Building the Kantorovich potential of three electrons on 6 sites of a triangular lattice

A finite lattice model has three electrons, at most one per site. Along two unit vectors at 60°, the sites are A (1,0), B (2,0), C (0,1), D (1,1), E (0,2), F (1,2):

   A B
  C D
   E F

The Coulomb pair energy 60/r is rounded to w = 60, 35, 30 at squared distances r² = 1, 3, 4. The mean occupations are ρ = A 0.5, B 0.4, C 0.5, D 0.8, E 0.4, F 0.4. A plan is a mixture of configurations (lists of occupied sites) with these means, and V is the least mean repulsion of any plan. No quantum state with these occupations has less.

The pair energies are
   B  C  D  E  F
A 60 60 60 35 30
B    35 60 30 35
C       60 60 35
D          60 60
E             60

Given any potential u on the sites, call a configuration's repulsion minus its sum of u its net energy. If c is the lowest of the 20 net energies, averaging gives V ≥ c + Σ u_i ρ_i. Start from the potential of ρ less the one unit of charge nearest the site (its own first), rounded: u = A 98, B 86, C 100, D 120, E 96, F 83. The lowest is BCF, with c = 105 − 86 − 100 − 83 = −164, so V ≥ −164 + 301 = 137.

If every lowest configuration has at most k electrons in a set S, but ρ(S) > k, raising u on S by δ gains δ(ρ(S) − k), until a fuller configuration ties. Each step scans many sets for an S with a large gain. It lists the configurations that are lowest, then one that ties with them soonest and its present net energy.
1. S = D has ρ = 0.8 but gets none from BCF. ADE has 1 there, at 155 − 98 − 120 − 96 = −159, so δ = 5. Now u = (98, 86, 100, 125, 96, 83), c = −164, V ≥ 141.
2. S = CD has ρ = 1.3 but gets 1 from ADE, BCF. BCD has 2 there, at 155 − 86 − 100 − 125 = −156, so δ = 8. Now u = (98, 86, 108, 133, 96, 83), c = −172, V ≥ 143.4.
3. S = ABDF has ρ = 2.1 but gets 2 from ADE, BCD, BCF. ADF has 3 there, at 150 − 98 − 133 − 83 = −164, so δ = 8. Now u = (106, 94, 108, 141, 96, 91), c = −188, V ≥ 144.2.
4. S = CDEF has ρ = 2.1 but gets 2 from ADE, ADF, BCD, BCF. CDF has 3 there, at 155 − 108 − 141 − 91 = −185, so δ = 3. Now u = (106, 94, 111, 144, 99, 94), c = −194, V ≥ 144.5.

The lowest configurations can now be mixed into ρ, and such a plan attains the bound:
probability | configuration | repulsion | sum of u
0.4 | ADE | 60 + 35 + 60 = 155 | 349
0.2 | BCD | 35 + 60 + 60 = 155 | 349
0.2 | BCF | 35 + 35 + 35 = 105 | 299
0.1 | ADF | 60 + 30 + 60 = 150 | 344
0.1 | CDF | 60 + 35 + 60 = 155 | 349
Hence V = 0.4·155 + 0.2·155 + 0.2·105 + 0.1·150 + 0.1·155 = 144.5, which is 47.1 below the mean field, Σ_{i<j} w_ij ρ_i ρ_j = 191.6. Relative to that 47.1, the gap was 16% initially, 7.4% after step 1, 2.3% after step 2 and 0.64% after step 3.

A state with this density exceeds V by its mean net energy above c. The next configurations are BDE (7 above), ACF (8 above), ACD (13 above), BCE (15 above), BDF (17 above) and ABE (20 above), which ties with two others. So any state with this density, quantum or classical, whose repulsion is at most 145.2 has at least 90% of its probability on the five lowest ones.